Barta's bound for the XXZ model on a triangle between two hexagons

For 15 spins 1/2, H = Σ (−SᵢˣSⱼˣ − SᵢʸSⱼʸ + SᵢᶻSⱼᶻ) over 24 bonds: the path 1–2–…–6, the path 7–8–…–12, 1–3, 1–5, 1–6, 2–13, 3–5, 4–14, 6–15, 7–9, 7–11, 7–12, 8–13, 9–11, 10–14, 12–15. Bound the lowest energy E with total Sᶻ = 1/2, and the step from E to the lowest energy with Sᶻ = 3/2.

Bounds are rounded outwards (lower ones down, upper ones up) unless marked “about”. Errors and the step's range come from the printed bounds.

Every exchange element is −1/2, though the graph has odd loops, so E ≥ min Hψ/ψ for any ψ > 0 on the 6435 configurations with 7 spins down. If a counts antiparallel bonds, ψ = 1 has Hψ/ψ = 6 − a. As a is at most 18 and averages 24×2×7×8/(15×14) = 64/5, −12 ≤ E ≤ −6.800.

Take ψ = tᵃ with t = 1.27. Exchanging an antiparallel bond's spins adds −½t^(the change in a) to the diagonal energy. The worst configuration at each a:
a | configurations | down spins of the worst | Hψ/ψ
18 | 39 | {1,3,7,9,13,14,15} | −3 − ½(4 + 8t⁻¹ + 6t⁻³) ≥ −9.615
17 | 198 | {1,4,6,7,10,11,13} | −2.5 − ½(2t + 2 + 9t⁻¹ + 2t⁻² + 2t⁻³) ≥ −9.422
16 | 468 | {4,5,6,7,10,12,13} | −2 − ½(2t² + 3t + 1 + 7t⁻¹ + t⁻² + 2t⁻³) ≥ −9.572
15 | 798 | {1,5,6,7,11,13,14} | −1.5 − ½(t³ + 2t² + 2t + 2 + 8t⁻¹) ≥ −9.557
14 | 1074 | {4,5,6,10,11,12,13} | −1 − ½(4t² + 6t + 4t⁻¹) ≥ −9.611
13 | 1116 | {4,5,6,9,10,11,13} | −0.5 − ½(t³ + 4t² + 6t + 2t⁻¹) ≥ −9.348
12 | 1014 | {1,5,6,9,10,11,13} | −½(4t³ + 4t² + 2t + 2t⁻¹) ≥ −9.380
11 | 774 | {1,4…9} | 0.5 − ½(5t³ + 3t² + t + 1 + t⁻¹) ≥ −8.570
10 | 465 | {1,3,4,5,7,8,9} | 1 − ½(6t³ + 2t² + 2t) ≥ −8.029
9 | 258 | {4,5,6,8,13,14,15} | 1.5 − ½(7t³ + 2t²) ≥ −7.283
8 | 111 | {1,2,3,7,8,9,13} | 2 − ½(4t³ + 4t²) ≥ −5.323
7 | 78 | {1,2,3,4,8,13,14} | 2.5 − ½(4t³ + t² + t + 1) ≥ −3.539
6 | 18 | {1…6,8} | 3 − ½(2t³ + 3t + t⁻³) ≥ −1.198
5 | 12 | {1…5,8,13} | 3.5 − ½(5t³) ≥ −1.621
4 | 6 | {1…5,13,14} | 4 − ½(4t³) ≥ −0.097
3 | 6 | {1…6,13} | 4.5 − ½(3t³) ≥ 1.427
So E ≥ −9.615. Raising t worsens the row a = 14, and lowering it a = 18. Numerically, those values of a hold 13% and 10% of the true state's weight.

For comparison, H is half the sum of the stars of 2, 3 and 4 bonds around every site, with the minima −(2 + 2)/4, −(3 + 2)/4 and −(4 + 2)/4, so E ≥ ½(−3×1 − 6×1.25 − 6×1.5) = −9.75.

The eigenvector certifies −8.63001 ≤ E ≤ −8.63000. Barta's and Rayleigh's bounds, each optimized, with parameters counted after symmetry and errors relative to that upper end:
  tᵃ (1 parameter): −9.613 (11%) and −8.459 (2.0%)
  a factor per bond and site (5 parameters): −9.352 (8.4%) and −8.481 (1.7%)
  + pairs at distance 2 (9 parameters, 0.1 s): −9.096 (5.4%) and −8.603 (0.31%)
  + all pairs (14 parameters, 0.1 s): −8.785 (1.8%) and −8.6268 (0.037%)
Rayleigh's best t is about 1.454, and at its unrounded value Barta's bound is about −12.5.

With 6 spins down, such functions give [−8.304, −8.0544]. So by them alone the step lies between −8.304 + 8.6268 = 0.3228 and −8.0544 + 8.785 = 0.7306. That sector's eigenvector certifies [−8.06076, −8.06075], and the two eigenvectors narrow the difference to [0.56924, 0.56926].